Temple's bound for BeHe₃H₄¹³⁺ as a piece of the face-centred cubic lattice

Nuclei 1–8, of charges 1, 1, 2, 1, 1, 2, 2, 4, are fixed at (0,2,1), (1,2,0), (1,3,1), (2,0,1), (2,1,2), (2,2,1), (3,1,1) and (3,3,1), in units of 1/√2. An electron in ℝ³, at distances r₁, …, r₈ from them, has H = −½Δ − 1/r₁ − 1/r₂ − 2/r₃ − 1/r₄ − 1/r₅ − 2/r₆ − 2/r₇ − 4/r₈ in atomic units. We enclose its ground energy E from a trial function's mean ⟨H⟩ and variance σ².

Bounds are rounded outwards (lower ones down, upper ones up), and gaps come from the printed numbers. Each basis's ⟨H⟩ and Eckart's numerator are rounded up, and ρ and Eckart's denominator down.

The point group C₂ makes the sites within {1,4}, {2,5} and {3,7} equivalent. The distances, which the sums use unrounded, are
site | to 1 | to 2 | to 3 | to 4 | to 5 | to 6 | to 7 | to 8 | others' charge/distance, summed | ⟨H⟩ in its 1s orbital
1 | 0 | 1 | 1 | 2 | 1.73 | 1.41 | 2.24 | 2.24 | 8.17 | −7.48
2 | 1 | 0 | 1 | 1.73 | 1.73 | 1 | 1.73 | 1.73 | 9.62 | −8.37
3 | 1 | 1 | 0 | 2.24 | 1.73 | 1 | 2 | 1.41 | 8.85 | −10.6
6 | 1.41 | 1 | 1 | 1.41 | 1 | 0 | 1 | 1 | 11.4 | −12.8
8 | 2.24 | 1.73 | 1.41 | 2.24 | 1.73 | 1 | 1.41 | 0 | 6.88 | −14.9

The ground state has no node, so the group leaves it unchanged, and all trial functions below are invariant too. If ρ is at most the next level of that symmetry, then ⟨(H−E)(H−ρ)⟩ ≥ 0, so E ≥ ⟨H⟩ − σ²/(ρ − ⟨H⟩) once ⟨H⟩ < ρ. Birman–Schwinger with N Sturmian shells on each of the 8 sites and a bounded tail certifies these floors under the first three such levels:
N | lowest | second | third | time
2 | −26.9 | −18.4 | −17.9 | 20 ms
4 | −18.4 | −13.4 | −10.6 | 30 ms
6 | −16.2 | −13.0 | −9.49 | 0.1 s
8 | −15.6 | −12.8 | −9.34 | 0.9 s
9 | −15.47 | −12.73 | −9.306 | 1.3 s
So take ρ = −12.8.

As a first trial function u, add up
2e^(−1.2r₆²) + e^(−10r₆²);
2e^(−1.2r₈²) + 10e^(−10r₈²).
With T = −½Δ and V = T − H, normalized u has ⟨T⟩ = 4.33, ⟨V⟩ = 18.68, ‖Tu‖² = 75.7, 2⟨Tu,Vu⟩ = 280.8 and ⟨V²⟩ = 461.4. So ⟨H⟩ is in [−14.35, −14.34] and σ² = ‖Hu‖² − ⟨H⟩² ≈ 75.7 − 280.8 + 461.4 − 205.9, from unrounded integrals, is at most 50.4, which gives E ≥ −14.35 − 50.4/1.54 ≥ −47.1.

Now give each site Gaussians with exponents 0.25×2.5ʲ, j = 0–31 for s, 1–10 for p, 1–6 for d and 2–4 for f, and keep their combinations of that symmetry; the interval integrals take 23 s. Temple uses the Ritz vector, and Lehmann's bound is Temple's maximized over the basis, which grows in j or in angular momentum, whichever gives the smaller σ². The split is the percentage of σ² within 0.04 of a site, from 0.04 to 0.4, and beyond 0.4 (uncertified).
basis | size | ⟨H⟩ | σ² ≤ | split | Temple | Lehmann | its gap/(−E)
s, j≤3 | 20 | −14.18 | 42.2 | 40/52/8 | −44.8 | −30.6 | 108%
sp, j≤3 | 53 | −14.32 | 40.9 | 41/52/7 | −41.3 | −27.7 | 88%
spd, j≤3 | 116 | −14.37 | 43.3 | 42/51/7 | −42.0 | −27.3 | 85%
spd, j≤6 | 227 | −15.12 | 45.6 | 89/11/<1 | −34.8 | −21.1 | 39%
spd, j≤10 | 291 | −15.15 | 9.70 | 100/<1/<1 | −19.3 | −16.8 | 11%
spd, j≤15 | 316 | −15.156 | 1.03 | 100/<1/<1 | −15.60 | −15.47 | 2.1%
spd, j≤20 | 341 | −15.1565 | 0.110 | 96/1/3 | −15.204 | −15.200 | 0.29%
spd, j≤25 | 366 | −15.15654 | 0.0155 | 68/8/24 | −15.1632 | −15.1629 | 0.042%
spd, j≤31 | 396 | −15.15654 | 0.00570 | 14/21/65 | −15.1590 | −15.1588 | 0.015%
spdf, j≤31 | 477 | −15.156645 | 0.00156 | 46/17/37 | −15.15731 | −15.15727 | 0.0041%
In the last row Temple's bound is 0.00156/2.36 ≈ 0.00066 under ⟨H⟩, and beats the Sturmian floor −15.47.

Raising the top exponent from 2384 to 232831 divides σ² by 9.4 and lifts Temple's bound by 3.7, while the unrounded ⟨H⟩ moves by 0.0002. A missing cusp costs variance in proportion to (charge × ψ)² at the site. The best ψ has |ψ| = 0.0099 at {1,4}, |ψ| = 0.043 at {2,5}, |ψ| = 0.13 at {3,7}, |ψ| = 0.63 at {6} and |ψ| = 4.1 at {8}, which, counting every site, predicts shares of <1%, <1%, <1%, 1% and 99%; within 0.04 of the sites, the row spd, j≤10 has <1%, <1%, <1%, 1% and 99%. In the row spd, j≤6, Lehmann's vector cuts Temple's error, measured from −15.156645, 3.3-fold although only 40% of it is the wanted state; 59% is the last row's second Ritz state, at −12.6.

Leaving out some of the 477 functions moves the two unrounded bounds as follows:
left out | ⟨H⟩ rises by | Lehmann falls by
j>10 | 0.00015 | 1.6
exponents up to 0.625 | 1.5×10⁻⁵ | 9.4×10⁻⁵
p | 0.0069 | 0.086
d | 0.0018 | 0.018
f | 0.00010 | 0.0014
those on {1,4} | 3.9×10⁻⁶ | 7.9×10⁻⁵
those on {2,5} | 4.7×10⁻⁵ | 0.0010
those on {3,7} | 0.0012 | 0.0075
those on {6} | 0.016 | 0.031
those on {8} | 1.2 | 1.4

The second level's floor from N = 2, −18.4, is under E itself and can't serve as ρ. With ρ = −13.4 from N = 4, Temple's last gap would be 0.00089 in place of 0.00066. Lehmann's method with two levels under ρ = −9.31 gives E ≥ −15.15690. Its floor for the second level of this symmetry, with the second Ritz value, puts that level in [−12.62327, −12.62309], which is [2.53337, 2.53381] above E. By Eckart's inequality, at most (⟨H⟩ − E)/(ρ − E) ≤ 0.00026/2.35 ≤ 0.00012 of the last Ritz vector's squared norm lies outside the true state. Altogether −15.1569 ≤ E ≤ −15.156645.